Ising model on the square lattice, with J₁, J₂, J₄ and J₆

The infinite square lattice consists of the integer points (x, y), with metric R² = x² + y². Each site has a spin σ = ±1, and H = Σ J σᵢσⱼ, counting each pair once, with couplings labelled by symmetry class.

class | R² | example | pairs per site
1 | 1 | (0,0) to (1,0) | 2
2 | 2 | (0,0) to (1,1) | 2
4 | 5 | (0,0) to (2,1) | 4
6 | 9 | (0,0) to (3,0) | 2

Bound the ground-state energy per site, E₀, for (J₁, J₂, J₄, J₆) = (4, 1, −1, 1), (1, 1, −1, 1), (−12, 4, 1, 2) and (3, 2, 1, −1).

With spatial averages C = ⟨σᵢσⱼ⟩, the energy per site is E = 2J₁C₁ + 2J₂C₂ + 4J₄C₄ + 2J₆C₆. An inequality that holds in every state of a small cluster can be averaged over all the cluster's symmetry images. That makes it a linear constraint on these moments in any configuration, periodic or not. Below, a, b, c, … are the values on a cluster's sites, in order, and brackets give the classes of their pairs. Each step adds a constraint that the last optimum violates, and minimizes E again. The steps were picked from a wider search, with the final certificate known.

For (4, 1, −1, 1), E = 8C₁ + 2C₂ − 4C₄ + 2C₆. Term by term, E ≥ −16 at the moments (C₁, C₂, C₄, C₆) = (−1, −1, 1, −1).
On the triangle a (0,0), b (2,1), c (1,2) [bc in class 2; ab, ac in 4], ⟨(b+c−a)²⟩ = 3 + 2C₂ − 4C₄ ≥ 1, as the sum is odd, so L₁ = 1 + C₂ − 2C₄ ≥ 0. It was −2 at the last optimum; now linear programming gives E ≥ −12 at (−1, −1, 0, −1).
On the right triangle a (0,0), b (1,0), c (0,1) [ab, ac in 1; bc in 2], (a+b+c)² ≥ 1 gives L₂ = 1 + 2C₁ + C₂ ≥ 0. It was −2, but (−1, 1, 1, −1) still reaches −12.
On (0,0), (3,0), (1,1) [ac in 2; bc in 4; ab in 6], (a+b−c)² ≥ 1 gives L₃ = 1 − C₂ − C₄ + C₆ ≥ 0. It was −2; now E ≥ −8 at (−1, 1, 1, 1).
On (0,0), (1,0), (2,1) [ab in 1; bc in 2; ac in 4], (a+b−c)² ≥ 1 gives L₄ = 1 + C₁ − C₂ − C₄ ≥ 0. It was −2; now E ≥ −7 at (−1/2, 0, 1/2, −1/2).
The certificate is E + 7 = (3/4)L₁ + (15/4)L₂ + 2L₃ + (1/2)L₄, in which no term is negative. From above, a search of periodic cells suggests σ = −1 only where 2x + y ≡ 0, 1 mod 4 (4-site cell). Per cell 6 of 8, 4 of 8, 4 of 16 and 6 of 8 pairs are antiparallel, which matches the optimum, so E₀ = −7.
Relative to the ordering energy (a uniformly random configuration’s energy minus this one’s), 7, the gap went 129%, 71%, 71%, 14%, 0, and dropping one constraint reopens it to 14% (L₁), 71% (L₂), 14% (L₃) or 14% (L₄). For general couplings the multipliers are (2J₂ − J₁ − 6J₄ − J₆)/4 on L₁, (3J₁ + 2J₂ + 2J₄ + 3J₆)/4 on L₂, 2J₆ on L₃ and (J₁ − 2J₂ − 2J₄ − 3J₆)/2 on L₄. Varying J₆ alone, the proof holds for 0 ≤ J₆ ≤ 4/3. Above 4/3 the structure is beaten by σ = −1 only where 3x + y ≡ 0, 1, 2 mod 6 (6-site cell), with moments (−1/3, −1/3, 1/3, −1).

For (1, 1, −1, 1), E = 2C₁ + 2C₂ − 4C₄ + 2C₆. With L₁ to L₄, E ≥ −14/3 at (−1/3, −1/3, 1/3, −1).
The certificate is E + 14/3 = (5/3)L₁ + L₂ + (2/3)L₃ + (4/3)(1 + C₆). Take σ = −1 only where 3x + y ≡ 0, 1, 2 mod 6 (6-site cell). Per cell 8 of 12, 8 of 12, 8 of 24 and 12 of 12 pairs are antiparallel, which matches the optimum, so E₀ = −14/3.
Relative to the ordering energy, 14/3, dropping one constraint reopens the gap to 71% (L₁), 29% (L₂) or 7.1% (L₃). As C₄ = 1/3 − (1/3)L₁ − (1/3)L₃ + (1/3)(1 + C₆), any configuration within ε of E₀ has 1/3 − (1/2)ε ≤ C₄ ≤ 1/3 + (1/4)ε.

For (−12, 4, 1, 2), E = −24C₁ + 8C₂ + 4C₄ + 4C₆. With L₁ to L₄, E ≥ −40 at (1, −1, −1, −1).
On the sites of L₂, (b+c−a)² ≥ 1 gives L₅ = 1 − 2C₁ + C₂ ≥ 0. It was −2; now E ≥ −24 at (1, 1, −1, −1).
On the sites of L₄, (a−b+c)² ≥ 1 gives L₆ = 1 − C₁ − C₂ + C₄ ≥ 0. It was −2; now E ≥ −56/3 at (1/3, −1/3, −1, −1).
On the sites of L₃, (a+b+c)² ≥ 1 gives L₇ = 1 + C₂ + C₄ + C₆ ≥ 0. It was −4/3; now E ≥ −88/5 at (3/5, 1/5, −1/5, −1).
On the straight row a (2,0), b (1,0), c (0,0), d (−1,0) [ab, bc, cd in 1; da in 6], one of a = b, b = c, c = d, d ≠ a must fail. Their failure rates obey 3(1 − C₁)/2 + (1 + C₆)/2 ≥ 1, or L₈ = 2 − 3C₁ + C₆ ≥ 0. It was −4/5; now E ≥ −16 at (1/2, 0, −1/2, −1/2).
On a (0,−1), b (−2,0), c (0,0), d (1,0), e (0,1) [ac, cd, ce in 1; ad, de in 2; ae, bc in a further class 3, with R² = 4; ab, be in 4; bd in 6], ⟨(a+b−c+d+e)²⟩ = 5 − 6C₁ + 4C₂ + 4C₄ + 2C₆ ≥ 1, so L₉ = 2 − 3C₁ + 2C₂ + 2C₄ + C₆ ≥ 0. It was −1; now E ≥ −72/5 at (3/5, 1/5, −1/5, −1/5).
On a (1,−1), b (−1,0), c (0,0), d (2,0), e (0,1), f (1,1), g (2,1), k (0,2), l (1,2), add these lines, whose means follow the arrows:
  −(bc + ce + ek + kl) − 2(fg + fl) − 4ef → −12C₁
  2el + ad + cf + fk − (ac + df) → 3C₂
  ab + ae + bk + de + dl − cl → 4C₄
  al + bd → 2C₆
  2eg − (af + cd) → 0, in class 3
Over 2⁹ states the least sum is −7, so L₁₀ = 7 − 12C₁ + 3C₂ + 4C₄ + 2C₆ ≥ 0. It was −4/5; now E ≥ −14 at (1/2, 0, 0, −1/2).
On a (0,−1), b (0,0), c (1,0), d (2,0), e (1,1), f (2,1), g (0,2) [ab, bc, cd, ce, df, ef in 1; ac, be, cf, de, eg in 2; bd, bg in 3; ad, ae, bf, cg, fg in 4; af, dg in a further class 5, with R² = 8; ag in 6], ⟨(a−b+c−d−e+f+g)²⟩ = 7 − 12C₁ + 6C₂ − 2C₄ + 2C₆ ≥ 1, so L₁₁ = 3 − 6C₁ + 3C₂ − C₄ + C₆ ≥ 0. It was −1/2; now E ≥ −40/3 at (2/3, 1/3, 0, 0).
The certificate is E + 40/3 = (4/3)L₁₀ + (4/3)L₁₁. Take σ = −1 only where y ≡ 0, 1, 2 mod 6 (6-site cell). Per cell 2 of 12, 4 of 12, 12 of 24 and 6 of 12 pairs are antiparallel, which matches the optimum, so E₀ = −40/3.
Relative to the ordering energy, 40/3, the gap went 200%, 80%, 40%, 32%, 20%, 8.0%, 5.0%, 0, and dropping one constraint reopens it to 8.0% (L₁₀) or 5.0% (L₁₁). The simpler choice of σ = −1 only where y ≡ 0, 1 mod 4 (4-site cell) has moments (1/2, 0, −1/2, 1/2), so the certificate's nonzero term is L₁₁ = 1, and it lies (4/3)·1 = 4/3 above the lower bound.

For (3, 2, 1, −1), E = 6C₁ + 4C₂ + 4C₄ − 2C₆. With L₁ to L₁₁, E ≥ −68/7 at (−1/7, −5/7, −1, 1).
On the sites of L₁, (a+b+c)² ≥ 1 gives L₁₂ = 1 + C₂ + 2C₄ ≥ 0. It was −12/7; now E ≥ −8 at (−1, 1, −1, 1).
On the sites of L₃, (b+c−a)² ≥ 1 gives L₁₃ = 1 − C₂ + C₄ − C₆ ≥ 0. It was −2; now E ≥ −20/3 at (−1/3, −1/3, −1/3, 1).
On a (−1,−1), b (0,−1), c (1,−1), d (−1,0), e (0,0), f (1,0), g (2,0), k (−1,1), l (0,1), m (1,1), o (2,1), p (0,2), r (1,2), s (2,2), add:
  4(be + cf + de + ef + el + fg + fm + kl + lm + lp + mo + mr) + 2(ab + ad + bc + dk + go + os + pr + rs) → 64C₁
  4(bf + dl + em + fl + fo + lr) + 2(ae + bd + ce + ek + gm + mp + ms + or) → 40C₂
  3(bk + cd + gr + op) + 2(af + al + bg + bm + co + dm + dp + eo + er + fs + kr + ls) → 36C₄
  −5(bp + cr + dg + ko) → −20C₆
  2(am + es) − 2(bo + dr) → 0, in class 5
Over 2¹⁴ states the least sum is −40, so L₁₄ = 10 + 16C₁ + 10C₂ + 9C₄ − 5C₆ ≥ 0. It was −20/3; now E ≥ −25/6 at (1/12, −1/3, −1/3, 1).
On a (0,−1), b (2,−1), c (−1,0), d (0,0), e (1,0), f (2,0), g (3,0), k (0,1), l (1,1), m (2,1), o (−1,2), p (0,2), r (1,2), s (2,2), t (3,2), u (0,3), v (2,3), add:
  15(de + dk + ef + fm + kp + ms + pr + rs) + 12(ad + bf + cd + el + fg + kl + lm + lr + op + pu + st + sv) → 264C₁
  12(ae + be + ck + ek + em + gm + ko + kr + mr + mt + ru + rv) + 8(ac + bg + dl + fl + lp + ls + ou + tv) → 208C₂
  12(al + bl + cl + gl + lo + lt + lu + lv) + 4(af + bd + cp + do + ft + gs + pv + su) → 128C₄
  −15(ap + bs + cf + dg + du + fv + os + pt) → −120C₆
  12(ab + co + er + gt + km + uv) − 3(ak + bm + ce + eg + ku + mv + or + rt) − 12(df + dp + fs + ps) → 0, in class 3
Over 2¹⁷ states the least sum is −208, so L₁₅ = 26 + 33C₁ + 26C₂ + 16C₄ − 15C₆ ≥ 0. It was −1/4; now E ≥ −304/73 at (5/73, −23/73, −25/73, 71/73).
On a cluster of 17 sites, optimized weights (not listed), checked on all 2¹⁷ states, give L₁₆ = 32 + 49C₁ + 26C₂ + 28C₄ − 19C₆ ≥ 0. It was −66/73; now E ≥ −29/7 at (5/84, −17/42, −25/84, 71/84).
The certificate is E + 29/7 = (20/63)L₁₂ + (2/7)L₁₄ + (1/126)L₁₅ + (1/42)L₁₆. Take σ = −1 only where x + y ≡ 0 mod 2 (2-site √2×√2 cell). Per cell 4 of 4, 0 of 4, 8 of 8 and 4 of 4 pairs are antiparallel, and the moments are (−1, 1, −1, −1), so −29/7 ≤ E₀ ≤ −4. The gap, (1/126)·18 = 1/7, comes from L₁₅ = 18. The search did not close it.
Relative to the ordering energy, 4, the gap went 143%, 100%, 67%, 4.2%, 4.1%, 3.6%, and dropping one constraint widens it to 9.8% (L₁₂), 13% (L₁₄), 3.9% (L₁₅) or 4.1% (L₁₆). The simpler choice of σ = +1 everywhere has moments (1, 1, 1, 1), so the certificate's nonzero terms are L₁₂ = 4, L₁₄ = 40, L₁₅ = 86 and L₁₆ = 116, and it lies (20/63)·4 + (2/7)·40 + (1/126)·86 + (1/42)·116 = 113/7 above the lower bound.

The searches whose results were kept took 2 s.